Spin-polarized electrons in the n = 0 Landau level at ν = 1/7 with finite-thickness Coulomb repulsion: bounds in the thermodynamic limit

Spin-polarized electrons are restricted to the n = 0 Landau level of the infinite plane, at filling ν = 1/7. In units of the magnetic length ℓ and e²/ℓ, the potential's Fourier transform is 2πf(q)/q with f = (8 + (9/2) q + (3/4) q²)/[8(1 + (1/2) q)³], the level's form factor is F(q) exp(−q²/4) with F = 1, and a uniform background cancels the q = 0 term. Bound e, the least energy per particle of a translation-invariant state.

Bounds are rounded outwards (lower ones down, upper ones up). Gaps come from the printed numbers.

A full level has the exchange energy −X, with X = ½∫ f F² exp(−q²/2) dq ≈ 0.382369 (rounded up), and uniform Hartree–Fock has e₀ = −νX ≈ −0.05462. Fourier components b_G of the local filling add Σ b_G² U(G)/(2ν), where U is the direct minus the exchange potential. These periodic states (the crystals are triangular), averaged over translations, bound e from above. Each shows its first shells with |b_G| > 0.002, with U at the unrounded G, and r collects the other shells and the rounding.
Stripes of wave number 1.05, G ≈ 1.05, 2.10, 3.15: e₀ + (7/2)·[2·0.138²·(−0.385) + 2·0.124²·(−0.431) + 2·0.103²·(−0.311) + r] ≤ −0.191, with r ≈ −0.0047.
Electron crystal, G ≈ 1.02, 1.76, 2.04: e₀ + (7/2)·[6·0.110²·(−0.369) + 6·0.066²·(−0.466) + 6·0.051²·(−0.438) + r] ≤ −0.22462, with r ≈ −0.00277.
Two-electron bubbles, G ≈ 0.72, 1.25, 1.44: e₀ + (7/2)·[6·0.109²·(−0.085) + 6·0.059²·(−0.450) + 6·0.041²·(−0.473) + r] ≤ −0.148, with r ≈ −0.0065.
Three-electron bubbles, G ≈ 0.59, 1.02, 1.18: e₀ + (7/2)·[6·0.109²·0.177 + 6·0.058²·(−0.369) + 6·0.039²·(−0.432) + r] ≤ −0.076, with r ≈ −0.0074.

The pair projector on relative angular momentum m has the Fourier transform 4π L_m(q²) exp(−q²/2), with Laguerre's L_m. A positive-definite interaction costs at least its Hartree energy less its self-energy, which for that projector is ν − (−1)^m per particle. Pairs with even m don't occur, so their energies can be changed freely, and the others can be lowered. So add any pair energies w_m with w_m ≤ 0 for odd m and P(q) = f F² + 2q Σ w_m L_m(q²) ≥ 0 for q ≥ 0. Then e ≥ −X − (6/7) Σ_even w_m + (8/7) Σ_odd w_m.
With w₀, …, w₂ = −0.183, −0.045, 0, Σ w_m L_m(x) = −0.228 + 0.045 x, at x = q². An exact root count shows P ≥ 0, with a local minimum of 0.0029 at q ≈ 1.52. So e ≥ −0.382369 + (−6/7)·(−0.183) + (8/7)·(−0.045) ≥ −0.27695.
With w₀, …, w₈ = −0.3058, −0.1183, −0.0567, −0.0294, −0.0147, −0.0072, −0.0029, −0.001, 0.0001, Σ w_m L_m(x) = −0.5359 + 0.4383 x − 0.3668 x²/2! + 0.2476 x³/3! − 0.1222 x⁴/4! + 0.04 x⁵/5! − 0.0071 x⁶/6! + 0.0002 x⁷/7! + 0.0001 x⁸/8!, at x = q². An exact root count shows P ≥ 0, with local minima of 0.00029 at q ≈ 1.06, 0.0012 at q ≈ 2.04, 0.040 at q ≈ 3.06 and 1.1 at q ≈ 4.38. So e ≥ −0.382369 + (−6/7)·(−0.38) + (8/7)·(−0.1559) ≥ −0.23483.

The table gives nearly the best such bound, with w_m to six places, as more m are used, so its rows are separate certificates that can beat the more coarsely rounded working above. It also describes the dual optimum (uncertified): the rings where P = 0, which carry all its structure factor, and its pairs per particle in each channel, which would be 2/7 without correlations.
m ≤ | e ≥ | gap | first rings, q | pairs, m = 1, 3, … | time
0 | −0.38237 | 93% | – | – | 0.1 s
2 | −0.27612 | 30% | 1.53 | 0 | 0.2 s
4 | −0.24832 | 14% | 1.24, 2.69 | 0, 0 | 0.3 s
6 | −0.23811 | 7.9% | 1.12, 2.26, 3.62 | 0, 0, 0 | 0.3 s
8 | −0.23419 | 5.6% | 1.06, 2.04, 3.13 | 0, 0, 0, 0 | 0.2 s
12 | −0.23261 | 4.7% | 1.02, 1.89, 2.78 | 0, 0, 0, 0 | 0.3 s
20 | −0.23256 | 4.7% | 1.02, 1.88, 2.72 | 0, 0, 0, 0 | 0.6 s
32 | −0.23240 | 4.6% | 1.02, 1.78, 2.11 | 0, 0, 0, 0 | 1 s
So −0.23240 ≤ e ≤ −0.22462, with the lower bound from the row m ≤ 32, whose own certificate isn't printed. Gaps are shares of e₀ − (−0.22462) = 0.17, and include the trial state's error.

Other fillings, with m ≤ 20:
ν | e ≥ | e ≤ | best state tried
1/6 | −0.24599 | −0.23605 | electron crystal
1/4 | −0.28229 | −0.26431 | electron crystal
1/3 | −0.30789 | −0.28137 | electron crystal
2/5 | −0.32320 | −0.29091 | electron crystal
1/2 | −0.34081 | −0.30249 | electron crystal